Casimir bounds for V₁₂ as a 12-site fragment of the triangular lattice

Sites 1, 3…10, 12 are V⁴⁺ (s = 1/2); sites 2, 11 are V³⁺ (s = 1). H = Σ J Sᵢ·Sⱼ over 15 bonds (model values, cm⁻¹):
J = 100 on 3–4, 4–5, 4–6, 5–6, 5–7, 6–7, 6–8, 6–9, 7–9, 8–9, 8–10
J = 20 on 1–2, 2–3, 10–11, 11–12
Bound E₀, the lowest of its 9216 energies, by splitting H into solvable pieces.

Bounds are rounded outwards (lower ones down, upper ones up). Gaps, the slack and its shares come from the printed numbers.

If H is a sum of pieces, E₀ is at least the sum of their lowest eigenvalues. S(A) sums the spins on the sites A, so S(A)² = Σ s(s+1) + 2Σ Sᵢ·Sⱼ. Two such spins of sizes a and b, coupled to c (written a ⊗ b → c), have S(A)·S(B) = [c(c+1) − a(a+1) − b(b+1)]/2. Images are under (1 12)(2 11)(3 10)(4 8)(5 9).

Minimizing each bond, E₀ ≥ −4×20×(1/2)×(1 + 1) − 11×100×(1/2)×(1/2 + 1) = −905. That would need S₆·S(4,5,7,8,9) = −5×0.75 = −3.75, below its minimum −1.75.

A star is a site with some of its neighbours. A linear program shares the couplings among stars:
  50 S₆·S(4,5,7,8,9) ≥ −50×(1/2)×(5/2 + 1) = −87.5
  50 S₄·S(3,5,6) ≥ −50×(1/2)×(3/2 + 1) = −62.5; likewise S₈·S(6,9,10)
  50 S₅·S(4,6,7) ≥ −50×(1/2)×(3/2 + 1) = −62.5; likewise S₉·S(6,7,8)
  50 S₇·S(5,6,9) ≥ −50×(1/2)×(3/2 + 1) = −62.5
  20 S₃·S(2,4) ≥ −20×(1/2)×(3/2 + 1) = −25; likewise S₁₀·S(8,11)
  20 S₁·S₂ ≥ −20×(1/2)×(1 + 1) = −20; likewise S₁₁·S₁₂
  30 S₃·S₄ ≥ −30×(1/2)×(1/2 + 1) = −22.5; likewise S₈·S₁₀
Pairs in several pieces get their full J: 50 + 30 + 20 = 100 on 3–4; 2×50 = 100 on 4–5, 4–6, 5–6, 5–7, 6–7 (and pairs equivalent by symmetry). So E₀ ≥ −87.5 − 2×62.5 − 2×62.5 − 62.5 − 2×25 − 2×20 − 2×22.5 = −535. No weights do better: ⟨Sᵢ·Sⱼ⟩ = −1 on 1–2, 11–12; −0.5 on 2–3, 5–6, 5–7, 6–9, 7–9, 10–11; −0.75 on 3–4, 8–10; −0.25 on 4–5, 4–6, 6–7, 6–8, 8–9 obeys all such inequalities at this energy. But it makes S(5,6,7)² = 2.25 + 2×(−2×0.5 − 0.25) = −0.25, below its minimum 0.75.

Adding triangles:
  50 S₄·S(3,5,6) ≥ −50×(1/2)×(3/2 + 1) = −62.5; likewise S₈·S(6,9,10)
  20 S₃·S(2,4) ≥ −20×(1/2)×(3/2 + 1) = −25; likewise S₁₀·S(8,11)
  25 S(4,5,6)² ≥ 25×(1/2)×(3/2) = 18.75; likewise S(6,8,9)²
  25 S(5,6,7)² ≥ 25×(1/2)×(3/2) = 18.75; likewise S(6,7,9)²
  50 S₇·S(5,9) ≥ −50×(1/2)×(1 + 1) = −50
  20 S₁·S₂ ≥ −20×(1/2)×(1 + 1) = −20; likewise S₁₁·S₁₂
  30 S₃·S₄ ≥ −30×(1/2)×(1/2 + 1) = −22.5; likewise S₈·S₁₀
Pairs in several pieces get their full J: 50 + 30 + 20 = 100 on 3–4; 2×50 = 100 on 4–5, 4–6, 5–6, 5–7, 6–7 (and pairs equivalent by symmetry). Subtract the squares' s(s+1) terms, 300×0.75 = 225. So E₀ ≥ −2×62.5 − 2×25 + 2×18.75 + 2×18.75 − 50 − 2×20 − 2×22.5 − 225 = −460. Bicliques such as S(4,7)·S(5,6) gain nothing.

S(A)², S(B)² and S(A)·S(B) commute, so mixed pieces are solvable too, bonded or not:
  −12 S(3,4)·S(5,6) + 6 S(3,4)² is least at 1 ⊗ 1 → 2: −12×1 + 6×2 = 0 [2 images]
  68 S₄·S(3,5,6) + 11.3 S(3,5,6)² is least at 1/2 ⊗ 3/2 → 1: 68×(−1.25) + 11.3×3.75 = −42.625 [2 images]
  100 S₇·S(5,6,9) + 16.7 S(5,6,9)² is least at 1/2 ⊗ 1/2 → 0: 100×(−0.75) + 16.7×0.75 = −62.475
  20 S₃·S(2,4) ≥ −20×(1/2)×(3/2 + 1) = −25; likewise S₁₀·S(8,11)
  22 S(4,5,6)² ≥ 22×(1/2)×(3/2) = 16.5; likewise S(6,8,9)²
  20 S₁·S₂ ≥ −20×(1/2)×(1 + 1) = −20; likewise S₁₁·S₁₂
  −10.6 S₃·S₅ ≥ −10.6×(1/2)×(1/2) = −2.65; likewise S₉·S₁₀
  −10.6 S₃·S₆ ≥ −10.6×(1/2)×(1/2) = −2.65; likewise S₆·S₁₀
  −33.4 S₅·S₉ ≥ −33.4×(1/2)×(1/2) = −8.35
Pairs in several pieces get their full J: 68 + 20 + 12 = 100 on 3–4; 22.6 − 10.6 − 12 = 0 on 3–5, 3–6; 68 + 44 − 12 = 100 on 4–5, 4–6; 44 + 33.4 + 22.6 = 100 on 5–6; 33.4 − 33.4 = 0 on 5–9 (and pairs equivalent by symmetry). Subtract the squares' s(s+1) terms, 273.9×0.75 = 205.425. So E₀ ≥ −2×42.625 − 62.475 − 2×25 + 2×16.5 − 2×20 − 2×2.65 − 2×2.65 − 8.35 − 205.425 = −429.1.

Any state's mean energy bounds E₀ from above. A collinear state with 2, 4, 7, 8, 11 down frustrates 5–6, 6–9 and gives −9×25 − 4×10 + 2×25 = −215. In a coupled state Sᵢ acts as gᵢS(A) (projection theorem), with g = 1 at first. Joining A to B adds the energy K times the product S(A)·S(B), where K = Σ J gᵢgⱼ over the bonds between them:
  Align S(5,9) to 1: g = 1/2.
  Align S(6,7) to 1: g = 1/2, inner bonds 100×0.25 = 25.
  S(5,9) with S(6,7), 1 ⊗ 1 → 0: product (0 − 2 − 2)/2 = −2, K = 4×100×(1/2)×(1/2) = 100, energy −200.
  S₃ with S₄, 1/2 ⊗ 1/2 → 0: product (0 − 0.75 − 0.75)/2 = −0.75, K = 100, energy −75.
  S₁ with S₂, 1/2 ⊗ 1 → 1/2: product (0.75 − 0.75 − 2)/2 = −1, K = 20, energy −20; g scales by (0.75 − 1)/0.75 = −1/3 and 4/3.
  S₁₁ with S₁₂, 1 ⊗ 1/2 → 1/2: product (0.75 − 2 − 0.75)/2 = −1, K = 20, energy −20; g scales by (2 − 1)/0.75 = 4/3 and −1/3.
  S₈ with S₁₀, 1/2 ⊗ 1/2 → 0: product (0 − 0.75 − 0.75)/2 = −0.75, K = 100, energy −75.
  S(1,2) with S(11,12), 1/2 ⊗ 1/2 → 0: product (0 − 0.75 − 0.75)/2 = −0.75, K = 0, energy 0.
So E₀ ≤ 25 − 200 − 2×75 − 2×20 = −365, with S = 0.

method | certified E₀ | relative gap to −383.40
15 bonds | ≥ −905.00 | 136%
+ 50 stars | ≥ −535.00 | 40%
+ 4 triangles | ≥ −460.00 | 20%
+ 3 bicliques | ≥ −460.00 | 20%
16 pieces as above | ≥ −429.10 | 12%
best mixed pieces found on pairs, ≤ 6 connected sites, stars or bicliques (0.1 s) | ≥ −429.01 | 12%
SDP, ⟨O†O⟩ ≥ 0 for O linear in the spins (36 moments, <0.1 s) | ≥ −631.70 | 65%
SDP, O quadratic (852 moments, 1 s) | ≥ −391.27 | 2.1%
collinear | ≤ −215.00 | 44%
coupled | ≤ −365.00 | 4.8%
diagonalization (blocks ≤ 526, 0.2 s) | −383.41 to −383.40 | 0

Uncertified ⟨Sᵢ·Sⱼ⟩, averaged over images, in the ground state (coupled state in brackets): −0.998 (−1.000) on 1–2, −0.790 (0.000) on 2–3, −0.371 (−0.750) on 3–4, −0.450 (0.000) on 4–5, −0.361 (0.000) on 4–6, 0.214 (−0.500) on 5–6, −0.389 (−0.500) on 5–7, −0.406 (0.250) on 6–7. The last split's slack, −383.4 + 429.1 = 45.7, divides among its pieces by how far their means in that state (from unrounded correlations) exceed their minima:
piece | mean | minimum | share with images
−12 S(3,4)·S(5,6) + 6 S(3,4)² | 9.9 | 0 | 43%
22 S(4,5,6)² | 23.2 | 16.5 | 29%
20 S₃·S(2,4) | −23.2 | −25 | 8%
−33.4 S₅·S₉ | −5.2 | −8.35 | 7%
−10.6 S₃·S₆ | −1.6 | −2.65 | 5%
68 S₄·S(3,5,6) + 11.3 S(3,5,6)² | −41.89 | −42.625 | 3%
100 S₇·S(5,6,9) + 16.7 S(5,6,9)² | −61.3 | −62.475 | 3%
−10.6 S₃·S₅ | −2.20 | −2.65 | 2%
20 S₁·S₂ | −19.96 | −20 | <0.5%

Diagonalization finds S = 0 for the ground state. It puts other total spins, led by 1, above −382.74, so at least 0.66 cm⁻¹ higher.